Free energy of the four-state Potts antiferromagnet on the square lattice with two types of bond

The infinite square lattice has a site at each integer (x,y). Sites that differ by (1,0) share a bond of type 1, and those that differ by (0,1) share a bond of type 2. Each site has one of the colours a, b, c, d, and δᵢⱼ is 1 for equal colours and 0 otherwise. The Boltzmann weight has a factor (2/3)^δᵢⱼ for each bond of type 1 and (1/10)^δᵢⱼ for each bond of type 2. Bound κ = lim Z^(1/N), where Z sums these weights on a rectangle of N sites with free boundaries. The free energy per site is −kT ln κ.

Bounds are rounded outwards (lower ones down, upper ones up). Gaps and percentages come from the printed numbers.

Let λₙ and μₙ be the growth factors of Z per row on an open strip and on a cylinder, with rows of n sites along x. Building Z column by column instead uses a matrix S that is symmetric, because the weights are mirror symmetric. Rayleigh's principle for S, with half of a strip as trial vector, gives κ^(n−m) ≥ λₙ/λₘ for odd m < n, and tr Sⁿ gives κⁿ ≤ μₙ for even n (Calkin–Wilf).

Each growth factor is the top eigenvalue of a transfer matrix T. Rows equivalent under spatial symmetry or any permutation of the states form one class. Entry (i, j) sums the weights of all rows of class j that can follow one of class i.

Strip of 1, on a alone: λ₁ = 31/10.
Strip of 2, on aa, ab: 300T = [602 1980; 440 2223], so λ₂ = (2825 + √6112441)/600 ≈ 8.8289.
Cylinder of 2, joined both ways round, on aa, ab: 900T = [1204 5940; 880 6669], so μ₂ = (7873 + 35√41449)/1800 ≈ 8.3326.
Strip of 3, on aaa, aab, aba, abc: 9000T = [12004 75960 56970 70200; 8440 71586 42390 99360; 8440 56520 64989 99360; 5200 66240 49680 107379] maps (29, 30, 31, 31) to (6569186, 6786590, 7035179, 7006829), so 7006829/31 ≤ 9000λ₃ ≤ 7035179/31. Numerically, λ₃ ≈ 25.145.
Cylinder of 3, on aaa, aab, abc: 27000T = [24008 341820 210600; 16880 299538 298080; 10400 298080 322137] maps (30, 32, 33) to (18608280, 19928256, 20481081), so 18608280/30 ≤ 27000μ₃ ≤ 19928256/32. Numerically, μ₃ ≈ 23.024.

Each eigenvalue lies between a Rayleigh quotient and the largest ratio (Tv)ᵢ/vᵢ of a positive vector (Collatz–Wielandt), and what follows uses those enclosures unrounded, or the exact values. The table takes the best m, and gives the least gap so far in ln κ over the estimated entropy, Δ ≈ 1.19 per site. The time at n = 5 includes finding μ₅.
n | m | κ ≥ | κ ≤ | gap/Δ | time
2 | 1 | 2.8480 | 2.8867 | 1.1% | <0.01 s
3 | 1 | 2.8480 | – | 1.1% | <0.01 s
4 | 3 | 2.84804 | 2.84838 | 0.010% | <0.01 s
5 | 3 | 2.84804 | – | 0.010% | 0.01 s
6 | 5 | 2.8480482 | 2.8480528 | 0.00014% | 0.06 s
7 | 5 | 2.8480482 | – | 0.00014% | 0.09 s
8 | 7 | 2.848048260 | 2.848048338 | 2.3×10⁻⁶% | 2 s
9 | 7 | 2.848048260 | – | 2.3×10⁻⁶% | 2 s

Parity matters here: μ₃^(1/3) = 2.8448 is below κ. Strips and cylinders with rows along y give 2.8480 ≤ κ ≤ 2.8491 up to n = 6.

Altogether 2.848048260 ≤ κ ≤ 2.848048338, so 1.046633938 ≤ ln κ ≤ 1.046633967. Averaging each interaction independently, like Pauling, gives κ ≈ 4 × 11/12 × 31/40 = 2.8417, whose logarithm lies 0.19% of Δ below the lower bound.